Ground state of 21 particles with the Yukawa repulsion exp(−4r)/r in a hard-walled ball

21 identical classical particles are confined to the ball ρ ≤ 1 in 3 dimensions. Each of the 210 pairs adds v = exp(−4r)/r, with r the straight-line distance. Enclose the lowest energy E₀ over all configurations.

Bounds are rounded outwards (lower ones down, upper ones up). Gaps come from the printed bounds, and shares of the gap are rounded so that they add up.

The tangent in r² at r = 1.45 gives v ≥ 0.009187 − 0.0033766r² (rounded outwards). All points lie in a ball of squared radius 1, so Σ_pairs r² ≤ 441, and E₀ ≥ 0.44.

The best of 600 numerical descents (point group D3h), with its particles grouped by ρ, and with distances and energies from the unrounded positions:
particles | ρ | nearest r | Σv within
1 | 0 | 1 | 0
20 | 1 | 0.794 | 2.6190
Pairs between rows add 0.3663. The total, verified and rounded up, gives E₀ ≤ 2.986.

Let K(x, x′) = Σ_m K_m(ρ, ρ′) P_m(cos γ), with Legendre polynomials of the angle γ at the centre. If each K_m is a positive semidefinite form in a few functions of ρ, then Σ_ij K, with i = j included, is a sum of squares. Subtracting it and sharing the one-body terms among the pairs gives E₀ ≥ 210 min [v − 2K(x, x′) + W(x) + W(x′)] with W = −K(x, x)/20. With functions adapted to the trial configuration above, a semidefinite program picks K at sampled positions, and the minimum is then bounded rigorously on small cells that cover all positions. Its dual, the relaxed optimum, is a pair distribution that no configuration need have. The table gives its (uncertified) particle count and mean ρ in zones cut midway between the rows above, omitting zones with under 0.01 and merging neighbours whose means nearly coincide. Gaps are relative to 21a|v′(a)| = 4.61, with a = 0.794 the median nearest distance.
functions for m = 0, 1, … | relaxed optimum | lower bound | gap | seconds
3 1 1 1 | 21 at 1 | 1.86 | 24% | 5.9
4 2 2 1 1 | 21 at 1 | 2.434 | 12% | 7.1
5 3 2 2 2 1 1 | 1 at ≈0, 20 at 1 | 2.919 | 1.5% | 7.1
5 3 3 2 2 2 1 1 1 0 1 | 1 at 0.01, 20 at 1 | 2.921 | 1.4% | 7.9
6 4 4 3 3 2 2 1 2 1 1 1 1 | 1 at ≈0, 20 at 1 | 2.922 | 1.4% | 7.6

A harmonic costs nothing on a thin shell where its own sum vanishes. On the trial's largest row, the unrounded angles give Σ_ij P_m(cos γ) = 0, 0.001, 0.07, 0.19, 0.002, 4, 14.29, 102.43, 12.43, 3, 7.99, 11.51 for m = 1 to 12. Of the best kernel's gap of 0.064 (with shares from unrounded values), 39% is the trial's Σ_ij K, led by m = 6 (16%), m = 9 (6%), m = 4 (6%) and m = 11 (4%). Passing from sampled positions to whole cells loses 3%, and the rest is pairs above the minimum.

The number n of particles with ρ < 0.5 is 1 in the trial and 1 in the best kernel's relaxed optimum. Once n is fixed, pairs with two, one or no particles there can have separate minima. For n = 1 a new kernel gives 20 × 0.014098 + 190 × 0.01388 ≥ 2.919. One more kernel is made for n = 0 and one for n = 2 to 21 together (22 s in all), and each n takes the best bound from any kernel, the earlier ones included:
n | E, at least
0 | 2.978
1 | 2.922
2 | 3.112
3 | 3.334
4 to 21 | 3.546
Bounds above 2.986 rule out all but n = 0 and 1 for a ground state. In all, 2.922 ≤ E₀ ≤ 2.986, a gap of 1.4% against the tangent's 55%.